Spin conditions in density-matrix bounds: PbH₃⁻ with Pb–H at 2.3 Å, (8e, 7o)

The model geometry is C3v, with these bond lengths in Å: each Pb–H 1.89. Angle: H1–Pb–H2 91°. From there Pb–H1, Pb–H2 and Pb–H3 are set to 2.3 Å, the pieces moving rigidly. H is the Coulomb Hamiltonian of 8 electrons in the 7 natural orbitals of a CASSCF/def2-SVP (core potential on Pb) solution, averaged equally over ³A′ and ¹A′, with 9 inner orbitals (6 a′, 3 a″) kept full. This finite model is defined by its integrals in double precision, and its lower bounds say nothing about the continuum.

Orbitals (Cs labels; main atomic weights):
1 (a′): Pb 6s
2 (a′): σ(Pb–H2, Pb–H3); H2/H3 1s 54%, Pb 6p 43%
3 (a″): σ(Pb–H2, Pb–H3); H2/H3 1s 62%, Pb 6p 37%
4 (a′): σ(Pb–H1); H1 1s 51%, Pb 6p 45%
5 (a′): σ*(Pb–H1); Pb 6p 55%, H1 1s 40%
6 (a′): σ*(Pb–H2, Pb–H3); Pb 6p 52%, H2/H3 1s 40%
7 (a″): σ*(Pb–H2, Pb–H3); Pb 6p 61%, H2/H3 1s 38%

The determinant Φ with occupations |2221100⟩ and unpaired spins up lies at −193.3689 hartree. E is H's lowest triplet eigenvalue, in millihartree (mEh) from there, and −E will be called the correlation energy. How much does each way of imposing the spin tighten the lower bound, and can the bounds order the triplet and the singlet of this H?

Energy bounds are rounded outwards (lower ones down, upper ones up), unless marked ≈. The gaps and percentages that follow come from the printed numbers.

⟨H⟩ is linear in the one- and two-electron density matrices (the moments), so its minimum under conditions that every state obeys is a lower bound, here certified in interval arithmetic. The minimizing moments are called the optimum. With annihilators a, occupations n = a†a and their total N, ⟨B†B⟩ ≥ 0 for any linear combination B of monomials aa (D), a†a† (Q) or a†a (G). For aaa (T1) or a†aa (T2), the three-electron terms cancel in ⟨B†B + BB†⟩ ≥ 0. T2′ is ⟨B†B + CC†⟩ ≥ 0, where C is of type a†aa and B adds single annihilators to it.

Full CI (290 ³A′ functions) gives a state Ψ with the leading weights |2221100⟩ 0.910, |2111111⟩ 0.034, |2201102⟩ 0.012, |2021120⟩ 0.011, |2201120⟩ 0.0076, |2021102⟩ 0.0062 and occupations 1.994, 1.922, 1.917, 1.004, 1.001, 0.082, 0.082. Ψ proves E ≤ −53.719 and is numerically exact, so a lower bound's gap to that is its own slack. The lowest singlet (¹A′, led by |2222000⟩ 0.879, |2220200⟩ 0.040) is at most −172.175, the lowest quintet (⁵A′, led by |2211101⟩ 0.474, |2121110⟩ 0.473) is at most 114.0 and the lowest septet (⁷A′, led by |2111111⟩ 0.987, |1211111⟩ 0.0058) is at most 281.2.

With only ⟨X(N − 8)⟩ = 0, for X = 1 or a†a, every spin is admitted, so the singlet caps the bound at −172.175. ⟨X(S_z − 1)⟩ = 0 admits every S ≥ 1. ⟨S²⟩ = 2 on spin-averaged moments admits mixtures, such as 5/6 singlet and 1/6 septet (5/6×0 + 1/6×12 = 2). Those trial states give 5/6×(−172.175) + 1/6×281.2 ≈ −96.6, which is below E and caps that bound. One can also fix ⟨S²⟩ together with any S_z of the triplet. In the top component, S_z = 1, which is Ψ's and has 5 ↑ and 3 ↓ electrons, ⟨S₋S₊⟩ = 2 − 1×2 = 0, so ⟨XS₊⟩ = 0 as well.

Lower bounds on E, with gaps over the correlation energy (– was not run):
imposed | moments | DQG | DQG+T1 | DQG+T1+T2′ | seconds | ⟨S²⟩ at DQG
no spin | 365 | −175.7 (227%) | −173.4 (223%) | −172.3 (221%) | 0.3/0.7/3.4 | 0.02
S², averaged | 365 | −123.0 (129%) | −100.1 (86%) | −97.5 (82%) | 0.4/0.6/3.1 | 2.00
S_z = 1 alone | 923 | −56.23 (4.7%) | −54.494 (1.4%) | – | 1.5/2.9 | 2.00
S², S_z = 0 | 923 | −122.9 (129%) | −100.0 (86%) | – | 1.4/2.2 | 2.00
S², S_z = 1, S₊ | 923 | −56.19 (4.6%) | −54.486 (1.4%) | −53.747 (0.052%) | 1.9/3.1/18 | 2.00

The top component closes 96% of the averaged DQG gap. In a true triplet, the projection theorem gives that component's n↑, n↓ = n/2 ± 1/2 ⟨s·S⟩ for an orbital with occupation n and spin s. At the DQG optima (uncertified):
orbital | n↑, n↓ in Ψ | top component | averaged n | averaged ⟨s·S⟩ | implied n↑, n↓
1 | 0.999, 0.995 | 0.997, 0.992 | 1.988 | 0.007 | 0.998, 0.991
2 | 0.963, 0.958 | 0.963, 0.951 | 1.776 | 0.333 | 1.055, 0.722
3 | 0.961, 0.956 | 0.959, 0.950 | 1.777 | 0.324 | 1.051, 0.727
4 | 0.997, 0.006 | 0.997, 0.020 | 1.776 | 0.341 | 1.059, 0.718
5 | 0.994, 0.007 | 0.987, 0.009 | 0.234 | 0.344 | 0.289, −0.055
6 | 0.043, 0.039 | 0.046, 0.039 | 0.224 | 0.319 | 0.272, −0.048
7 | 0.043, 0.038 | 0.052, 0.040 | 0.224 | 0.332 | 0.278, −0.054
No triplet has n₂↑ = 1.055, n₃↑ = 1.051, n₄↑ = 1.059, n₅↓ = −0.055, n₆↓ = −0.048 or n₇↓ = −0.054.

Even in the top component, the DQG optimum violates T1, for example on orbitals 2, 3 [σ(Pb–H2, Pb–H3)] and 6 [σ*(Pb–H2, Pb–H3)]. Take B₁ = a₆↓a₃↓a₃↑ and B₂ = a₆↓a₂↓a₂↑ (braces are anticommutators).
rounded mean of | Ψ | DQG
{B₁†, B₁} = n₃↑n₃↓n₆↓ + (1−n₃↑)(1−n₃↓)(1−n₆↓) = 1 − n₃↑ − n₃↓ − n₆↓ + n₃↑n₃↓ + n₃↑n₆↓ + n₃↓n₆↓ | 0.0244 | 0.0295
{B₂†, B₂} = n₂↑n₂↓n₆↓ + (1−n₂↑)(1−n₂↓)(1−n₆↓) | 0.0147 | 0.0055
{B₁†, B₂} = [n₆↓ + (1−n₆↓)]a†₃↑a†₃↓a₂↓a₂↑ = a†₃↑a†₃↓a₂↓a₂↑ | 0.0178 | 0.0160
In the last column the cross term's size exceeds the Cauchy–Schwarz limit √(0.0295×0.0055) = 0.0127. For B = B₁ − 2B₂, ⟨B†B + BB†⟩ = 0.0295 + 4×0.0055 − 4×0.0160 = −0.0125, against 0.0120 in Ψ. Alone, this 2×2 block gives E ≥ −56.17, closing 0.8% of the gap.

There too, the DQG optimum violates T2, for example on orbitals 2 [σ(Pb–H2, Pb–H3)] and 6, 7 [σ*(Pb–H2, Pb–H3)]. Take B₁ = a†₆↑a₇↓a₂↑ and B₂ = a†₇↑a₆↓a₂↑.
rounded mean of | Ψ | DQG
{B₁†, B₁} = n₂↑(1−n₆↑)n₇↓ + (1−n₂↑)n₆↑(1−n₇↓) = n₆↑ − n₂↑n₆↑ + n₂↑n₇↓ − n₆↑n₇↓ | 0.0256 | 0.0336
{B₂†, B₂} = n₂↑n₆↓(1−n₇↑) + (1−n₂↑)(1−n₆↓)n₇↑ | 0.0157 | 0.0067
{B₁†, B₂} = −[n₂↑ + (1−n₂↑)]a†₇↑a†₇↓a₆↓a₆↑ = −a†₇↑a†₇↓a₆↓a₆↑ | −0.0182 | −0.0168
In the last column the cross term's size exceeds the Cauchy–Schwarz limit √(0.0336×0.0067) = 0.0150. For B = B₁ + 2B₂, ⟨B†B + BB†⟩ = 0.0336 + 4×0.0067 − 4×0.0168 = −0.0068, against 0.0156 in Ψ. Alone, this 2×2 block gains next to nothing.

With averaged moments, the DQG optimum violates T1, for example on orbitals 2, 3 [σ(Pb–H2, Pb–H3)] and 6 [σ*(Pb–H2, Pb–H3)]. Take B₁ = a₆↑a₃↓a₃↑ and B₂ = a₆↑a₂↓a₂↑.
rounded mean of | averaged Ψ | DQG
{B₁†, B₁} = n₃↑n₃↓n₆↑ + (1−n₃↑)(1−n₃↓)(1−n₆↑) = 1 − n₃↑ − n₃↓ − n₆↑ + n₃↑n₃↓ + n₃↑n₆↑ + n₃↓n₆↑ | 0.026 | 0.000
{B₂†, B₂} = n₂↑n₂↓n₆↑ + (1−n₂↑)(1−n₂↓)(1−n₆↑) | 0.015 | −0.003
{B₁†, B₂} = [n₆↑ + (1−n₆↑)]a†₃↑a†₃↓a₂↓a₂↑ = a†₃↑a†₃↓a₂↓a₂↑ | 0.018 | 0.026
The last column's −0.003 for B₂ is already impossible, and the cross term makes it worse. For B = B₁ − B₂, ⟨B†B + BB†⟩ = 0.000 − 0.003 − 2×0.026 = −0.055, against 0.005 in the averaged Ψ.

The singlet is bounded with averaged moments and ⟨S²⟩ = 0. With the top component's bounds and the two trial energies, that encloses its height above the triplet.
conditions | singlet ≥ | at least | at most
DQG | −175.50 | −175.50 − (−53.719) = −121.781 | −172.175 − (−56.19) = −115.985
DQG+T1 | −173.325 | −173.325 − (−53.719) = −119.606 | −172.175 − (−54.486) = −117.689
DQG+T1+T2′ | −172.209 | −172.209 − (−53.719) = −118.490 | −172.175 − (−53.747) = −118.428
DQG proves that the singlet is the lower of the two in these orbitals, and the last rung pins the splitting to a width of 0.062, or 0.052% of the trial energies' difference.